A particle in a polyiamond of 45 triangles

·· ·· ·· ▲A ·· ▲B ·· ·· ·· ·· ·· ··
·· ·· ▲C ▼D ▲E ▼F ▲G ▼H ▲I ·· ·· ··
·· ▲J ▼K ▲L ▼M ▲N ▼O ▲P ▼Q ▲R ▼S ▲T
▲U ▼V ▲W ▼X ▲Y ▼Z ▲a ▼b ▲c ▼d ▲e ··
·· ·· ▼f ▲g ▼h ▲i ▼j ▲k ▼l ▲m ▼n ··
·· ·· ▲o ▼p ▲q ▼r ·· ▼s ·· ·· ·· ··

These equilateral triangles of side 1 are joined along their common edges. Bound the lowest eigenvalue λ₁ of the continuum −∇² with hard walls. How fast do the bounds converge?

Bounds are rounded outwards (lower ones down, upper ones up), and the tabulated levels μ are rounded down. Gaps and errors come from the printed numbers.

The area is 45√3/4, so Faber–Krahn gives λ₁ ≥ 0.9324. Along the three lattice directions, chord lengths ℓ are at most (6, 5, 5) in N, O, P, Z, a and b; (5, 5, 5) in j; (6, 5, 4) in M, Q, Y and c. Each chord costs at least π²/ℓ², |∇ψ|² is 2/3 of the three squared derivatives' sum, and no triangle, listed or not, has a smaller Σ1/ℓ² than the first, so λ₁ ≥ (2π²/3)(1/36 + 1/25 + 1/25) ≥ 0.7091.

Crouzeix–Raviart functions are linear on each triangle and match only at edge midpoints. Their lowest level μ obeys μu = 16u − 4s, where s sums u over the other edges of an edge's two triangles. By Collatz–Wielandt, the largest s/u for any positive u on the 56 inner edges bounds μ from below:

edge | u | s | s/u ≤
AD | 17 | 23 + 41 = 64 | 3.765
BF | 25 | 48 + 46 = 94 | 3.760
CD | 23 | 17 + 28 + 41 = 86 | 3.740
CK | 28 | 23 + 27 + 53 = 103 | 3.679
DE | 41 | 17 + 23 + 48 + 66 = 154 | 3.757
EF | 48 | 25 + 41 + 66 + 46 = 178 | 3.709
EM | 66 | 41 + 48 + 73 + 85 = 247 | 3.743
FG | 46 | 25 + 48 + 34 + 64 = 171 | 3.718
GH | 34 | 46 + 64 + 18 = 128 | 3.765
GO | 64 | 46 + 34 + 85 + 76 = 241 | 3.766
HI | 18 | 34 + 32 = 66 | 3.667
IQ | 32 | 18 + 60 + 40 = 118 | 3.688
JK | 27 | 28 + 20 + 53 = 101 | 3.741
JV | 20 | 27 + 15 + 33 = 75 | 3.750
KL | 53 | 28 + 27 + 73 + 70 = 198 | 3.736
LM | 73 | 66 + 53 + 70 + 85 = 274 | 3.754
LX | 70 | 53 + 73 + 57 + 78 = 261 | 3.729
MN | 85 | 66 + 73 + 85 + 94 = 318 | 3.742
NO | 85 | 64 + 85 + 94 + 76 = 319 | 3.753
NZ | 94 | 85 + 85 + 90 + 92 = 352 | 3.745
OP | 76 | 64 + 85 + 60 + 77 = 286 | 3.764
PQ | 60 | 32 + 76 + 77 + 40 = 225 | 3.750
Pb | 77 | 76 + 60 + 84 + 69 = 289 | 3.754
QR | 40 | 32 + 60 + 22 + 36 = 150 | 3.750
RS | 22 | 40 + 36 + 6 = 82 | 3.728
Rd | 36 | 40 + 22 + 48 + 25 = 135 | 3.750
ST | 6 | 22 | 3.667
UV | 15 | 20 + 33 = 53 | 3.534
VW | 33 | 20 + 15 + 57 + 32 = 124 | 3.758
WX | 57 | 70 + 33 + 32 + 78 = 213 | 3.737
Wf | 32 | 33 + 57 + 30 = 120 | 3.750
XY | 78 | 70 + 57 + 90 + 74 = 291 | 3.731
YZ | 90 | 94 + 78 + 74 + 92 = 338 | 3.756
Yh | 74 | 78 + 90 + 51 + 59 = 278 | 3.757
Za | 92 | 94 + 90 + 84 + 78 = 346 | 3.761
ab | 84 | 77 + 92 + 78 + 69 = 316 | 3.762
aj | 78 | 92 + 84 + 61 + 56 = 293 | 3.757
bc | 69 | 77 + 84 + 48 + 50 = 259 | 3.754
cd | 48 | 36 + 69 + 50 + 25 = 180 | 3.750
cl | 50 | 69 + 48 + 43 + 28 = 188 | 3.760
de | 25 | 36 + 48 + 10 = 94 | 3.760
en | 10 | 25 + 11 = 36 | 3.600
fg | 30 | 32 + 51 + 29 = 112 | 3.734
gh | 51 | 74 + 30 + 29 + 59 = 192 | 3.765
gp | 29 | 30 + 51 + 12 + 15 = 108 | 3.725
hi | 59 | 74 + 51 + 61 + 36 = 222 | 3.763
ij | 61 | 78 + 59 + 36 + 56 = 229 | 3.755
ir | 36 | 59 + 61 + 14 = 134 | 3.723
jk | 56 | 78 + 61 + 43 + 27 = 209 | 3.733
kl | 43 | 50 + 56 + 27 + 28 = 161 | 3.745
ks | 27 | 56 + 43 = 99 | 3.667
lm | 28 | 50 + 43 + 11 = 104 | 3.715
mn | 11 | 10 + 28 = 38 | 3.455
op | 12 | 29 + 15 = 44 | 3.667
pq | 15 | 29 + 12 + 14 = 55 | 3.667
qr | 14 | 36 + 15 = 51 | 3.643

So μ ≥ 16 − 4×241/64 = 15/16, from GO. Liu's bound 1/λ₁ ≤ 1/μ + (0.1893h)² allows for what such functions miss on triangles of side h. With h = 1 it gives λ₁ ≥ 0.9070. From above, take a continuous piecewise linear ψ with these values on the lattice with h = 1/2, where dots lie on the wall:

                 ·       ·
               ·   ·   ·   ·
             ·   2   ·   3   ·   ·   ·
           ·   4   7   8   8   6   4   ·
         ·   5  10  13  14  13  10   6   ·   ·   ·
       ·   5  11  15  18  18  16  12   7   2   0   ·
     ·   4   9  15  19  20  19  16  11   6   ·   ·   ·
   ·   2   6  12  16  19  19  17  14   9   4   ·
 ·   ·   ·   6  12  15  16  15  13   9   6   2   ·
           ·   6  10  12  10   9   7   4   2   ·
             ·   5   7   6   ·   3   ·   ·   ·
           ·   1   3   3   ·   ·   ·
         ·   ·   ·   ·   ·       ·

With Σψ² = 7970 and Σψψ′ = 22151 over neighbouring pairs, λ₁ ≤ 32(23910 − 22151)/(23910 + 22151) ≤ 1.223. On finer meshes, the same two methods give:

h | edges | μ | lower | upper | gap/upper | time
1/2 | 247 | 1.0921 | 1.0815 | 1.2127 | 11% | 50 ms
1/4 | 1034 | 1.123835 | 1.12101 | 1.16885 | 4.1% | 50 ms
1/8 | 4228 | 1.136217 | 1.13549 | 1.15368 | 1.6% | 0.2 s
1/16 | 17096 | 1.1411277 | 1.140945 | 1.148094 | 0.62% | 1.8 s (also bounding λ₂ to λ₅)

Given λ₂ ≥ 2.53 from the last mesh, Lehmann–Goerisch with 3741 quartic functions narrows this to 1.144485 ≤ λ₁ ≤ 1.144515.

Against λ₁ ≈ 1.144500, halving h divides the lower bound's error by 2.68, 2.61 and 2.53 in turn, and the upper bound's by 2.80, 2.65 and 2.55. The widest corners are 300°, where ψ grows as r^(3/5), so the factor should tend to 2^(6/5) = 2.30 rather than 4.